Barta bounds for the 1sσ level of SiH¹⁴⁺ at R = 0.12

An electron in ℝ³ has H = −½Δ − 14/r_A − 1/r_B in atomic units, with A and B fixed 0.12 apart. With ξ = (r_A+r_B)/0.12 and η = (r_B−r_A)/0.12, 1sσ is f(ξ)g(η), where f has no node and g has no node. We enclose its energy E without any integral.

Bounds are rounded outwards (lower ones down, upper ones up). Gaps come from the printed bounds.

The atomic ψ = exp(−14r_A) has Hψ/ψ = −98 − 1/r_B, which has no floor. With both cusps, exp(−14r_A − r_B) has Hψ/ψ = −197/2 − 14cos θ, where AB subtends θ at the electron, so −225/2 ≤ E ≤ −169/2.

For E = −(1250/9)p², 2r_Ar_B(H−E) acts on fg as the sum of
X = −(ξ²−1)∂² − 2ξ∂ + p²(ξ²−1) − 1.8ξ and Y = −(1−η²)∂² + 2η∂ + p²(1−η²) − 1.56η.
X's lowest eigenvalue α and Y's lowest β grow with p and cancel at 1sσ, so α + β ≥ 0 at some p proves E ≥ −(1250/9)p². By Barta's inequality they lie within the ranges of Xf/f and Yg/g for positive trial functions.

From below, take p = 0.878, t = (ξ−1)/(ξ+1) in [0,1), and f = (ξ+1)^(0.03) e^(−0.878ξ). Then Xf/f has the term (1.756×1.03 − 1.8)ξ ≥ 0.00868, and the rest is −0.0827 − 0.0009t, which runs from −0.0827 at t = 0 to −0.0836 at 1. Adding the ξ term's 0.00868, α ≥ −0.075.
Put g = exp(∫v dη) with v = 0.78 + 0.04η. Then Yg/g = 0.7709 − 1.56η − 0.7709η² − (1−η²)(0.6484 + 0.0624η + 0.0016η²) + 2η(0.78 + 0.04η)
= 0.1225 − 0.0624η − 0.0441η² + 0.0624η³ + 0.0016η⁴,
whose turning and end values are 0.0800 at η = −1, 0.1365 at −0.39, 0.0767 at 0.84 and 0.0800 at 1. So β ≥ 0.076, α + β ≥ 0.001, and E ≥ −(1250/9)(0.878)² ≥ −107.1. Here and below, coefficients are shown rounded, but each step and value uses the exact ones.

From above, take p = 0.87, and f = (ξ+1)^(0.034) e^(−0.87ξ). Then Xf/f has the term (1.74×1.034 − 1.8)ξ ≤ −0.00084, and the rest is −0.0932 − 0.0012t, which runs from −0.0932 at t = 0 to −0.0943 at 1. Adding the ξ term's −0.00084, α ≤ −0.094.
Put g = exp(∫v dη) with v = 0.804 + 0.021η. Then Yg/g = 0.7569 − 1.56η − 0.7569η² − (1−η²)(0.6674 + 0.0338η + 0.0004η²) + 2η(0.804 + 0.021η)
= 0.0895 + 0.0142η − 0.0479η² + 0.0338η³ + 0.0004η⁴,
whose turning and end values are −0.0060 at η = −1, 0.0907 at 0.18, 0.0876 at 0.75 and 0.0900 at 1. So β ≤ 0.091, α + β ≤ −0.003, and E ≤ −(1250/9)(0.87)² ≤ −105.12.

At p = 0.878, β's floor 0.076 becomes −1.48 without the coefficient 0.78 and 0.00 without the coefficient 0.04. Without (ξ+1)^(0.03), Xf/f would fall like −0.044ξ and give no bound.

Tuning p and the polynomials in the two exponents, of the listed degrees in t and η, gives these bounds on E. It starts from a fit to the finite-difference results below. The slack is how far the floors lie under α and β at the true p.
degrees | lower | upper | gap/(−E) | slack under α, β | time
0, 0 | −338 | −35 | 287% | 0.0008, 2 | 4 ms
0, 1 | −112.6 | −104.6 | 7.6% | 0.0008, 0.09 | 30 ms
1, 2 | −106.4 | −105.3 | 1.0% | 3×10⁻⁵, 0.01 | 80 ms
1, 3 | −105.78 | −105.59 | 0.18% | 3×10⁻⁵, 0.002 | 70 ms
2, 4 | −105.669 | −105.647 | 0.021% | 1×10⁻⁶, 0.0002 | 70 ms
3, 6 | −105.656652 | −105.656607 | 4.3×10⁻⁵% | <10⁻⁶, <10⁻⁶ | 90 ms

Finite differences, uncertified, give E ≈ −105.657 and α = −β ≈ −0.08768. At degree 2, the best Yg/g touches its floor at −1.00 (weight 0.15) and 0.65 (weight 0.85), the weights being the Lagrange multipliers of the search for the highest floor. As a distribution these have ⟨η⟩ = 0.40 and ⟨η²⟩ = 0.51, against the true 0.46 and 0.43.